Bounding an observable with 2-RDM conditions: 4 electrons in 5 orbitals of dimethylzinc with its C1–Zn and Zn–C3 bonds stretched to 2.75 Å

Dimethylzinc (C₂H₆Zn, SMILES C[Zn]C, with its heavy atoms numbered from the left), with its C1–Zn and Zn–C3 bonds stretched from 2.04 to 2.75 Å. We keep 4 electrons in 5 localized RHF/def2-SVP orbitals, and freeze the other 44. Filled in the mean field: 1 = σ(C1–Zn), 2 = σ(Zn–C3). Empty: 3 = p(Zn), 4 = σ*′(C1–Zn–C3), 5 = σ*(C1–Zn–C3).

H = Σ h_pq E_pq + ½ Σ (pq|rs)(E_pq E_rs − δ_qr E_ps), where E_pq = a_p†a_q + b_p†b_q, and a and b annihilate up and down electrons. Our bounds are for this finite model, defined by these rounded integrals, with h_pq = h_qp, (pq|rs) = (qp|rs) = (rs|pq) and all others zero. All energies are in millihartree.
h11 = −1103, h22 = −1103, h33 = −782, h44 = −704, h55 = −914, h12 = −15, h14 = −10, h15 = −2, h24 = 10, h25 = −2
(11|11) = 428, (11|22) = 164, (11|33) = 251, (11|44) = 293, (11|55) = 287, (22|22) = 428, (22|33) = 251, (22|44) = 293, (22|55) = 287, (33|33) = 348, (33|44) = 268, (33|55) = 259, (44|44) = 303, (44|55) = 292, (55|55) = 295
(12|12) = 7, (13|13) = 21, (14|14) = 51, (15|15) = 79, (23|23) = 21, (24|24) = 51, (25|25) = 79, (34|34) = 15, (35|35) = 36, (45|45) = 95
(11|12) = −9, (11|14) = 17, (11|15) = 82, (11|24) = −2, (11|25) = −47, (11|45) = 105, (22|12) = −9, (22|14) = 2, (22|15) = −47, (22|24) = −17, (22|25) = 82, (22|45) = −105, (33|12) = 19, (33|14) = −32, (33|15) = −42, (33|24) = 32, (33|25) = −42, (44|12) = −3, (44|14) = 2, (44|15) = 5, (44|24) = −2, (44|25) = 5, (55|12) = −6, (55|14) = 16, (55|15) = 15, (55|24) = −16, (55|25) = 15
(12|14) = −12, (12|15) = −15, (12|24) = 12, (12|25) = −15, (13|23) = 15, (13|34) = −7, (13|35) = −25, (14|15) = 49, (14|24) = −8, (14|25) = 8, (14|45) = 10, (15|24) = −8, (15|25) = −11, (15|45) = 55, (23|34) = 7, (23|35) = −25, (24|25) = −49, (24|45) = 10, (25|45) = −55

We want two-sided bounds on A = E41, the one-electron density matrix element between σ(C1–Zn) and σ*′(C1–Zn–C3), in the lowest singlet. Which conditions matter for it? The variational 2-RDM (two-electron reduced density matrix) lower bound, or bootstrap, is a semidefinite program. Its unknowns are the one- and two-body moments (expectation values), and it minimizes ⟨H⟩ under conditions that the true state meets. The moments that it finds, the minimizer, need not be those of any state. They can be taken real, and averaged over spin rotations and the changes of orbitals' signs that leave H unchanged. We start with the sum rules ⟨N⟩ = 4, ⟨E_pq N⟩ = 4⟨E_pq⟩ and ⟨S²⟩ = 0, and with ⟨O†O⟩ ≥ 0 for every O that removes two electrons (the P condition), adds two (Q) or moves one (G). To bound A, we minimize ⟨A⟩ or ⟨−A⟩ instead, with the ceiling ⟨H⟩ ≤ −2969.34, which is just above the energy of the trial state. At each step we try further conditions, going on to larger ones, up to a limit, if none gains much. We shortlist them by their results, and from that list keep the cheapest that narrows the range at least nine tenths as much as the best. Tables also give the gain in the energy bound.

For orbital 1, say, α1 = a1†a1, β1 = b1†b1, α1′ = 1 − α1, n1 = E11, m1 = 2 − n1, S1 is its spin, and s1 and d1 project on single and double occupation. A configuration lists the number of electrons in each orbital. We compare with a trial state, here the lowest singlet eigenvector, at −2969.347. Its main configurations, with their weights rounded down, are 22000 88.6%, 20002 2.6%, 02002 2.6%, 11002 1.5%, 20011 1.3%, 02011 1.3%. Numbers are computed in floating point unless they are called proved. Proved bounds are rounded outwards. Unproved energies and gains can be off by 1 in their last digit, as we round them so that they add up. Working uses the printed numbers, an expectation value given without working uses the unrounded moments, and a 0 may be a small number rounded.

The trial state has ⟨A⟩ = 0.0375. Adding λA to H, made Hermitian, would change its energy by λ⟨A⟩ − ½χλ² to second order, with χ = 1.67 per hartree. So actual states with a small extra energy g can shift ⟨A⟩ by about √(2χg). P, Q and G bound the energy by −2971.210, which is g = 1.870 below the ceiling, and that suggests a range of ±0.0790. Diagonalizing H + λA for all λ shows that actual singlet states within that g shift it by −0.0790 and +0.0789 at most.

Step 1. The range is −0.0362 to 0.1209, a width of 0.1571. We always look at the end that is further from the trial state's value. Here that is the upper end, the minimizer of ⟨−A⟩. We show a few of the moments, rounded, in units of 10⁻⁴. We mostly pick ones that differ a lot from the trial state's, or that A or a test below depends on.
moment | meaning | trial state | minimizer
d3 | p(Zn) doubly occupied | 36 | 65
m1m2 | holes in σ(C1–Zn) times holes in σ(Zn–C3) | 270 | 563
S1·S3 | spin correlation of σ(C1–Zn) and p(Zn) | 0 | −9
S1·S4 | spin correlation of σ(C1–Zn) and σ*′(C1–Zn–C3) | −19 | −81
E41 | an electron from σ(C1–Zn) to σ*′(C1–Zn–C3) | 375 | 1209
E41E54 | electrons from σ(C1–Zn) to σ*′(C1–Zn–C3) and from σ*′(C1–Zn–C3) to σ*(C1–Zn–C3) | 15 | −82
E51E54 | electrons from σ(C1–Zn) to σ*(C1–Zn–C3) and from σ*′(C1–Zn–C3) to σ*(C1–Zn–C3) | −68 | −253
Against the trial state, the minimizer changes the terms of H that move no electrons by +8.26. Among the others, it saves most on moving two electrons from σ(C1–Zn) and σ*′(C1–Zn–C3) to σ*(C1–Zn–C3) (−2.03), then a pair from σ(C1–Zn) to σ*(C1–Zn–C3) (−1.80), then an electron from σ(Zn–C3) to σ*(C1–Zn–C3) (−1.43).
With K = n3 + n4 + n5 electrons excited, ⟨K(K − 1)⟩/⟨K⟩ would be 1 for double excitations alone. It is 1.03 in the trial state and 1.19 in the minimizer, whose excitations come in larger bunches.

In the first two steps we search separately for broken equations ⟨[H, E_pq]⟩ = 0, and may reserve a numbered test for one of them, even if other kinds of test promise more. To find the other numbered tests, we scan thousands of simple inequalities at the minimizer, and pick a few that it breaks, favouring short ones with a large estimated gain.

(1) An eigenstate's energy doesn't change to first order when σ*′(C1–Zn–C3) is rotated into σ(C1–Zn), so ⟨[H, E14]⟩ = 0. We write out the commutator's largest terms, with the moments as plain numbers, and add the others last.
⟨[H, E14]⟩ = ⟨−580 E41 − 55 E51² + 55 E51E52 + 67 E41E51 − 52 E41E52 + 23 n5 − 42 E51 + …⟩ = −580(0.1209) − 55(−0.3328) + 55(0.1839) + 67(−0.1497) − 52(−0.1261) + 23(0.1917) − 42(−0.0932) + (−6.94) ≈ −43.79, which is impossible.

(2) W = 2 S1·S3 + S2·S3 vanishes unless p(Zn) has an unpaired electron. If only orbital 1 has one too, W ≥ −3/2, and if only 2 has, W ≥ −¾. If both have, W is ¾ in the quartet and −¾ ± ½√3 in the doublets. So, rounding down, W ≥ −(13/8) s3.
⟨(13/8) s3 + 2 S1·S3 + S2·S3⟩ = (13/8)(5) + 2(−9) + (−8) ≈ −17.9, which is impossible. The trial state gives 0.

(3) The spin of p(Zn) can't pair fully with σ(C1–Zn) and σ(Zn–C3) at once. They have spin j ≤ 1, and its product with a spin ½ is at least −(j + 1)/2. So S3·(S1 + S2) ≥ −s3.
⟨s3 + S1·S3 + S2·S3⟩ = 5 + (−9) + (−8) = −12, which is impossible. The trial state gives 0.

Erdahl's T1 condition is ⟨O†O + OO†⟩ ≥ 0 for any sum O of products of three annihilators. The three-body terms cancel. T2 is like T1, but for products of a creator followed by two annihilators. Braces limit O to some orbitals. Doublet or quartet limits O to that spin. We can ask that a few orbitals have a positive reduced density matrix, with only the electron numbers and spins that the other orbitals can complete. Its higher moments are new unknowns, shared with any other condition on those orbitals. The Brillouin conditions are ⟨[H, E_pq]⟩ = 0, which holds in any eigenstate.
A condition's cost is its number of Lagrange multipliers: one for an equation or inequality, and r(r + 1)/2 for each spin block with r rows, which makes 1000 for P, Q and G.
To search for good orbitals for a type of condition, we estimate the gains of many choices for the end that we look at, solve with up to three of the most promising, and list the best for that end. Other candidates may just take the orbitals of a numbered test. In all we solve with 11 conditions, and list 8.
condition | cost | energy gain | least ⟨A⟩ | greatest ⟨A⟩ | width
(1) alone | 1 | 0.000 | 0.0143 | 0.0700 | 0.0557
(2) alone | 1 | 0.072 | −0.0350 | 0.1189 | 0.1539
Brillouin conditions | 10 | 0.000 | 0.0201 | 0.0620 | 0.0419
T2 on {1,3} | 39 | 0.043 | −0.0355 | 0.1200 | 0.1555
quartet T1 | 55 | 0.000 | −0.0362 | 0.1209 | 0.1571
(2) for every choice of orbitals | 60 | 0.075 | −0.0350 | 0.1186 | 0.1536
density matrix of {1,2,3} | 91 | 0.340 | −0.0297 | 0.1132 | 0.1429
T1 on {1,2,4,5} | 220 | 0.695 | −0.0219 | 0.1031 | 0.1250
The Brillouin conditions close 0% of the energy gap, but 73% of the range. We keep the Brillouin conditions.

Step 2. We look at the upper end, the minimizer of ⟨−A⟩.
moment | meaning | trial state | minimizer
d3 | p(Zn) doubly occupied | 36 | 86
m1 | holes in σ(C1–Zn) | 1125 | 1466
n5 | electrons in σ*(C1–Zn–C3) | 1748 | 2328
E41 | an electron from σ(C1–Zn) to σ*′(C1–Zn–C3) | 375 | 620
E51² | a pair from σ(C1–Zn) to σ*(C1–Zn–C3) | −3101 | −3492

(4) The spin of σ*′(C1–Zn–C3) can couple to p(Zn) only while that holds one electron, and S3·S4 is −¾ in a singlet and ¼ in a triplet. So S3·S4 ≤ ¼ s3.
⟨¼ s3 − S3·S4⟩ = ¼(7) − 8 = −6.25, which is impossible. The trial state gives 0.

(5) X = α2′ + β3 − α3 takes integer values, so X(X − 1) ≥ 0.
⟨½X(X − 1)⟩ = ⟨α3 − α2′α3 + α2′β3 − α3β3⟩ = 89 − 80 + 73 − 86 = −4, which is impossible. The trial state gives 0.

Three sets in braces give the orbitals for each of O's three factors. A triangle inequality says that the probabilities of an occupation pattern on three spin orbitals and of its opposite have a nonnegative sum. The stability condition is ⟨[O†, [H, O]]⟩ ≥ 0 for every combination O of the E_pq, which keeps N and S and so can't lower the energy.
We solve with 11 conditions, and list 8.
condition | cost | energy gain | least ⟨A⟩ | greatest ⟨A⟩ | width
(5) alone | 1 | 0.043 | 0.0201 | 0.0619 | 0.0418
density matrix of {3,4} | 15 | 0.023 | 0.0201 | 0.0618 | 0.0417
(4) for every choice of orbitals | 20 | 0.074 | 0.0201 | 0.0614 | 0.0413
doublet T1 on {1,2,4,5} | 210 | 0.695 | 0.0229 | 0.0576 | 0.0347
T1 on {1,2,4,5} | 220 | 0.695 | 0.0229 | 0.0576 | 0.0347
all triangle inequalities | 240 | 0.072 | 0.0201 | 0.0616 | 0.0415
T2 on {1,2,4}†{1,5}{2,5} | 276 | 0.093 | 0.0206 | 0.0606 | 0.0400
stability condition | 325 | 0.000 | 0.0201 | 0.0620 | 0.0419
We keep doublet T1 on {1,2,4,5}.

Step 3. We look at the upper end, the minimizer of ⟨−A⟩.
moment | meaning | trial state | minimizer
d3 | p(Zn) doubly occupied | 36 | 86
n5 | electrons in σ*(C1–Zn–C3) | 1748 | 2205
E41 | an electron from σ(C1–Zn) to σ*′(C1–Zn–C3) | 375 | 576
E51² | a pair from σ(C1–Zn) to σ*(C1–Zn–C3) | −3101 | −3359
E41E24 | electrons from σ(C1–Zn) to σ*′(C1–Zn–C3) and from σ*′(C1–Zn–C3) to σ(Zn–C3) | −159 | −206

(6) W = 3 S2·S3 + 2 S1·S3 vanishes unless p(Zn) has an unpaired electron. If only orbital 2 has one too, W ≥ −9/4, and if only 1 has, W ≥ −3/2. If both have, W is 5/4 in the quartet and −5/4 ± ½√7 in the doublets. So, rounding down, W ≥ −(21/8) s3.
⟨(21/8) s3 + 3 S2·S3 + 2 S1·S3⟩ = (21/8)(6) + 3(−7) + 2(−9) = −23.25, which is impossible. The trial state gives 0.

(7) This tests the amplitude for moving an electron from σ(C1–Zn) to σ(Zn–C3) with the T2 operators u = b4†a4a5, v = b1†a2a5 and w = b2†a1a5, writing (u,v) for ⟨u†v + vu†⟩.
(u,u) = ⟨α4β4′α5 + α4′β4α5′⟩ = ⟨β4 − α4β4 + α4α5 − β4α5⟩ = 194 − 53 + 24 − 123 = 42
(v,v) = ⟨β1′α2α5 + β1α2′α5′⟩ = ⟨α2′ − β1′α2′ + β1′α5 − α2′α5⟩ = 687 − 231 + 547 − 578 = 425
(w,w) = ⟨α1β2′α5 + α1′β2α5′⟩ = ⟨α1′ − α1′β2′ − α1′α5 + β2′α5⟩ = 699 − 231 − 588 + 540 = 420
(u,v) = ⟨−a2†b4†b1a4⟩ = 72
(u,w) = ⟨−a4†b2†b4a1⟩ = 72
(v,w) = ⟨−a2†b2†b1a1⟩ = −230
For O = 3u − v − w, (O,O) = 9(42) + 425 + 420 − 6(72) − 6(72) + 2(−230) = −101, which is impossible. The trial state gives 129.

T2′ extends T2 by letting each of its two squares add its own single annihilators, on any of the same orbitals, to O.
We solve with 10 conditions, and list 7.
condition | cost | energy gain | least ⟨A⟩ | greatest ⟨A⟩ | width
(7) with any coefficients | 6 | 0.125 | 0.0232 | 0.0564 | 0.0332
(6) for every choice of orbitals | 60 | 0.073 | 0.0232 | 0.0569 | 0.0337
(7) for every choice of orbitals | 60 | 0.031 | 0.0229 | 0.0564 | 0.0335
T2′ on {3,4} | 81 | 0.040 | 0.0230 | 0.0573 | 0.0343
density matrices of {1,2,4}, {1,2,5} and {1,4,5} | 273 | 0.766 | 0.0273 | 0.0483 | 0.0210
quartet T2 on {1,2,4,5} | 300 | 1.087 | 0.0328 | 0.0424 | 0.0096
T2 on {1,4,5}†{1,2}{4,5} | 378 | 0.404 | 0.0246 | 0.0534 | 0.0288
We keep quartet T2 on {1,2,4,5}.

For comparison, we add whole conditions to P, Q and G in place of ours.
condition | cost | energy gap | width | width with the Brillouin conditions too
all of T1 | 875 | 0.292 | 0.0631 | 0.0180
all of T2′ | 10455 | 0.006 | 0.0132 | 0.0037

For the conditions that we kept, the Lagrange multipliers write A and −A as constants plus terms with nonnegative expectation values (sum-of-squares certificates, too long to print). Rounding them and the trial state, checking in exact arithmetic and rounding the result outwards proves 0.0327 ≤ ⟨A⟩ ≤ 0.0425.